Ground-state conditions on ⟨X⟩ for the transverse-field Ising ferromagnet on the pendant-spin sodalite net, J = (−1, −1), h = 1.5

Spins 1/2 with Pauli matrices X, Y, Z sit on the infinite sodalite net with one extra site hanging from every site. Its 3D cell has twelve sites (A1 to A6, B1 to B6), and A4(0,0,−1) is A4 shifted by (0,0,−1) cells. Each cell's 18 bonds form two symmetry classes:
class 1, J₁ = −1: A1–A2, A1–A3, A1–A4(0,0,−1), A1–A6(0,1,0), A2–A3(−1,0,0), A2–A4, A2–A5(0,1,0), A3–A5(0,0,−1), A3–A6, A4–A5, A4–A6(−1,0,0), A5–A6 (making a connected net)
class 2, J₂ = −1: A1–B1, A2–B2, A3–B4, A4–B3, A5–B5, A6–B6 (to the pendant sites, making dimers)
H = Σ J ZᵢZⱼ − h Σ Xᵢ counts each bond once, with h = 1.5. Bound x(A), the mean of ⟨X⟩ over the A sites, from both sides, for every periodic state that has the least energy per site, e.

Bounds and ranges are rounded outwards (lower ends down, upper ends up). Widths and percentages come from the printed numbers.

Let z₁, z₂ be the means of ⟨ZZ⟩ over each class and x(A), x(B) those of ⟨X⟩ over each letter's sites. Then e = −z₁ − 0.5 z₂ − 0.75 x(A) − 0.75 x(B). A ground state is stationary, ⟨[H, O]⟩ = 0 for any local O. It is also stable, ⟨P†[H, P]⟩ ≥ 0, as no local operator P can lower its energy (Bratteli–Kishimoto–Robinson). Both conditions are linear in the state, so they survive averaging over symmetries.

Call A1 site 0 and its neighbours A2, A3, A4(0,0,−1), A6(0,1,0), B1 sites 1 to 5. Then
  [H, Z₀]/2i = 1.5 Y₀
  [H, Y₀]/2i = −1.5 Z₀ + X₀Z₁ + X₀Z₂ + X₀Z₃ + X₀Z₄ + X₀Z₅
For P = aZ₀ + ibY₀, stability reads a²(1.5 x(A)) + 2ab(1.5) + b²(1.5 x(A) + 4z₁ + z₂) ≥ 0 for all real a and b. So x(A) > 0 and, since |⟨ZZ⟩| ≤ 1, the determinant gives 1.5 x(A)² + 5x(A) ≥ 1.5. That alone proves x(A) ≥ 0.276.
Stationarity of Y₀Z₁, with equivalent strings merged, is
  x(A) + 1.5 ⟨Y₀Y₁⟩ − 1.5 z₁ + 2⟨X₀Z₁Z₂⟩ + ⟨X₀Z₁Z₄⟩ + ⟨X₀Z₁Z₅⟩ = 0.

Any state bounds e from above. These repeat a unit along the given cell vectors, perhaps with commuting or disjoint gates on top, so that interval arithmetic can evaluate them on the infinite lattice.
optimized unit | repeated by | e ≤
twelve unentangled spins | (1,0,0) (0,1,0) (0,0,1) | −2.0247
twelve spins with 18 commuting gates exp(−iθSᶻSᶻ), one a bond, in local axes | (1,0,0) (0,1,0) (0,0,1) | −2.0294
one 16-site and one 8-site cluster | (1,1,0) (1,0,1) (0,1,1) | −2.0290
one 16-site and one 8-site cluster joined by three 4-site gates | (1,1,0) (1,0,1) (0,1,1) | −2.0296

The matrix ⟨P†Q⟩ over any list of operators is positive semidefinite in every state. A ground state averaged over symmetries keeps its energy, so entries can be equated under translations and 48 point operations, and many vanish or coincide by spin symmetries and time reversal. Optimizing over the remaining entries, or moments, is a semidefinite program, whose dual certificate is verified in interval arithmetic. Lists are centred on A1 and B1, with 1 included, and reach is the sum of an operator's sites' distances from the centre, in bonds. This positivity uses X, Y, Z to reach 2 (60+18); H's own bond strings to reach 5 (59+21); other Pauli strings on bonds to reach 1 (40+8); products of spins two steps apart to reach 2 (216+36). Stability uses X, Y, Z to reach 2 (60+18); bond strings to reach 1 (45+9). The equations come from those short products O of two listed operators whose commutator needs no new moment. Each row minimizes and maximizes x(A), and also e where no trial energy is assumed.
row | constraints | moments | equations | x(A) | width, of the possible 2 | e | seconds for x(A)
1 | positivity, and e at most the unentangled state's | 1225 | 0 | 0.272 to 0.435 | 8.2% | ≥ −2.0313 | 6
2 | positivity, and e at most the best trial state's | 1225 | 0 | 0.311 to 0.394 | 4.2% | ≥ −2.0313 | 6
3 | positivity and stationarity, with no trial state | 1225 | 47 | −0.861 to 0.861 | 86% | −2.0311 to 2.0311 | 4
4 | row 3, and stability for P on one site | 1225 | 47 | 0.328 to 0.829 | 25% | −2.0311 to −1.5262 | 5
5 | row 3, and stability for sums of one-site operators | 1291 | 69 | 0.340 to 0.798 | 23% | −2.0311 to −1.6757 | 5
6 | row 5, with bond strings in those sums | 1449 | 109 | 0.344 to 0.785 | 22% | −2.0310 to −1.7126 | 8
7 | row 6 without stationarity | 1449 | 0 | 0.343 to 0.800 | 23% | −2.0313 to −1.6977 | 9
8 | row 6, and e at most the best trial state's | 1449 | 109 | 0.344 to 0.358 | 0.70% | ≥ −2.0310 | 11
9 | row 8 with longer lists | 3336 | 201 | 0.344 to 0.351 | 0.35% | ≥ −2.0302 | 89

Row 9 takes X, Y, Z to reach 3 (150+60); three-spin products to reach 2 (270+0) for positivity. The trial energy alone (row 2) leaves a window of 0.083, stability and stationarity alone (row 6) leave 0.441, and together (row 8) they leave 0.014. With no wavefunction at all, the conditions prove e ≤ −1.7126, which is weaker than even the unentangled state.

The rows' certificates aren't printed. Row 9 gives the best lower bound on e, and a trial state the best upper one. So −2.0302 ≤ e ≤ −2.0296. Quantum Monte Carlo on 768 sites at temperature 1/10 gives an uncertified −2.0299 ± 0.0004.
The result is 0.344 ≤ x(A) ≤ 0.351, from row 9. The unentangled state has 0.329, which is ruled out, and the best trial state has 0.345. Row 8 also bounds other symmetry-averaged means:
mean | proved range
z₁ | 0.869 to 0.880
z₂ | 0.504 to 0.510
x(B) | 0.849 to 0.853
ZZ on A1–A5(0,1,0) (2 steps apart) | 0.865 to 0.878
ZZ on A1–B2 (2 steps apart) | 0.483 to 0.493
ZZ on A1–B5(0,1,0) (3 steps apart) | 0.482 to 0.492

At other fields, row 6 needs no trial state to give:
h | x(A) | e | width of e's range, relative to its lower end
0.5 | 0.103 to 0.535 | −1.5720 to −0.8246 | 48%
1 | 0.218 to 0.698 | −1.7619 to −1.2577 | 29%
2 | 0.479 to 0.849 | −2.3585 to −2.1771 | 7.7%
2.5 | 0.622 to 0.895 | −2.7363 to −2.6487 | 3.2%
3.5 | 0.896 to 0.945 | −3.6210 to −3.6093 | 0.32%